Magnetization steps of spins 3/2 on a supertetrahedron

All 10 sites have spin s = 3/2. H = Σ J Sᵢ·Sⱼ over 24 bonds:
J = 1 on 1–5, 1–6, 1–7, 2–5, 2–8, 2–9, 3–6, 3–8, 3–10, 4–7, 4–9, 4–10, 5–6, 5–7, 5–8, 5–9, 6–7, 6–8, 6–10, 7–9, 7–10, 8–9, 8–10, 9–10
Bound the lowest energy E(S) of each total spin. With M the total Sᶻ, which M are provably the ground state's in H − hM?

Bounds on E(S) are rounded outwards (lower ones down, upper ones up). Gaps, steps and percentages come from the printed numbers.

The polarized state has E(15) = 24×2.25 = 54. A magnon Σ uᵢS⁻ᵢ lowers this by ε if εuᵢ = Σⱼ J sⱼ(uᵢ − uⱼ). Here Σⱼ J sⱼ is 4.5 on {1,2,3,4} and 9 on {5…10}, which leads to ε(ε − 15/2)(ε − 12)²(ε² − (27/2)ε + 36)³ = 0. The largest ε is 12 (2-fold). With each spin split into 2s spins 1/2, magnons are bosons whose hard cores and SᶻSᶻ repulsion (J > 0) only raise the energy, so E(15 − k) ≥ 54 − 12k, and ε is the saturation field. A mode with this ε has u = 1 on {5,10} and −1 on {6,9}, and 0 elsewhere.

For S = 6, split H − 4M into solvable pieces, whose minima add up to a lower bound. S(A) sums the spins on the sites A. M′ is a piece's own M:
  0.5 S(1,5,6,7)² − 2M′ is least at spin 1: 0.5×2 − 2×1 = −1; likewise S(2,5,8,9)², S(3,6,8,10)² and S(4,7,9,10)²
The pieces' fields total 2 on 1, 2, 3, 4; 2×2 = 4 on 5…10. The field missing on single spins costs at most 4×2×(3/2) = 12. Subtract the squares' s(s+1) terms, 30. The sum is −4×1 − 12 − 30 = −46, so at M = S, E(S) ≥ −46 + 4S.

A moment bound minimizes ⟨H⟩ requiring only ⟨O†O⟩ ≥ 0 for spin polynomials O of a given degree (at degree 3, scalars and vectors on connected sites), and that S² acts as S(S+1) in the moments used. From degree 2 it also uses two facts about a sector's lowest state: ⟨[H, Sᵢ·Sⱼ×Sₖ]⟩ = 0, and ⟨[O, [H, O]]⟩ ≥ 0 for O = Σ c Sᵢ·Sⱼ. At S = 6 the sizes are 5 (<0.1 s), 69 (<0.1 s) and 543 (0.9 s) moments. Certified bounds on E(S), with the pieces retuned for each S:
S | multiplets | magnons ≥ | pieces ≥ | degree 1 ≥ | degree 2 ≥ | degree 3 ≥ | trial ≤
14 | 9 | 42.000 | 42.000 | 26.375 | 41.923 | 41.999 | 42.000
13 | 45 | 30.000 | 30.000 | 16.250 | 30.839 | 30.972 | 30.974
12 | 165 | 18.000 | 20.000 | 7.126 | 20.744 | 20.916 | 20.932
11 | 485 | 6.000 | 10.000 | −0.998 | 11.637 | 11.825 | 11.854
10 | 1197 | −6.000 | 2.000 | −8.121 | 3.517 | 3.683 | 3.735
9 | 2553 | −18.000 | −6.000 | −14.243 | −3.620 | −3.524 | −3.488
8 | 4785 | −30.000 | −12.000 | −19.364 | −9.778 | −9.635 | −9.544
7 | 7965 | −42.000 | −18.000 | −23.483 | −14.959 | −14.751 | −14.651
6 | 11,845 | −54.000 | −22.000 | −26.600 | −19.163 | −18.892 | −18.784
5 | 15,753 | −66.000 | −26.000 | −28.714 | −22.234 | −21.874 | −21.670
4 | 18,657 | −78.000 | −28.000 | −29.821 | −24.306 | −23.936 | −23.652
3 | 19,425 | −90.000 | −30.000 | −30.001 | −25.575 | −25.131 | −24.879
2 | 17,225 | −102.000 | −30.000 | −30.001 | −26.134 | −25.519 | −24.936
1 | 11,925 | −114.000 | −30.000 | −30.001 | −26.180 | −25.555 | −24.993
0 | 4269 | −126.000 | −30.000 | −30.001 | −26.012 | −25.385 | −24.990

Relative to the spectrum's width, about 54 + 24.993 = 78.993, the worst gaps to the trial energies are 128% for magnons (at S = 0), 6.5% for pieces (at S = 3), 20% for degree 1 (at S = 14), 1.5% for degree 2 (at S = 2) and 0.74% for degree 3 (at S = 2).

M = S is lowest wherever its trial energy − hS is below the lower bound − hS′ of every other spin S′. That proves these steps below saturation:
  M = 3 between h = −24.879 + 25.519 = 0.64 and −23.936 + 24.879 = 0.943
  M = 4 between h = −23.652 + 25.131 = 1.479 and −21.874 + 23.652 = 1.778
  M = 5 between h = −21.67 + 23.936 = 2.266 and −18.892 + 21.67 = 2.778
  M = 6 between h = −18.784 + 21.874 = 3.09 and −14.751 + 18.784 = 4.033
  M = 7 between h = −14.651 + 18.892 = 4.241 and −9.635 + 14.651 = 5.016
  M = 8 between h = −9.544 + 14.751 = 5.207 and −3.524 + 9.544 = 6.02
  M = 9 between h = −3.488 + 9.635 = 6.147 and 3.683 + 3.488 = 7.171
  M = 10 between h = 3.735 + 3.524 = 7.259 and 11.825 − 3.735 = 8.09
  M = 11 between h = 11.854 − 3.683 = 8.171 and 20.916 − 11.854 = 9.062
  M = 12 between h = 20.932 − 11.825 = 9.107 and 30.972 − 20.932 = 10.04
  M = 13 between h = 30.974 − 20.916 = 10.058 and 42 − 30.974 = 11.026
  M = 14 between h = 42 − 30.972 = 11.028 and 54 − 42 = 12
The widest of these, at 3/5 of the full M, spans 8.5% of the saturation field. The table leaves M = 0, 1 and 2 undecided.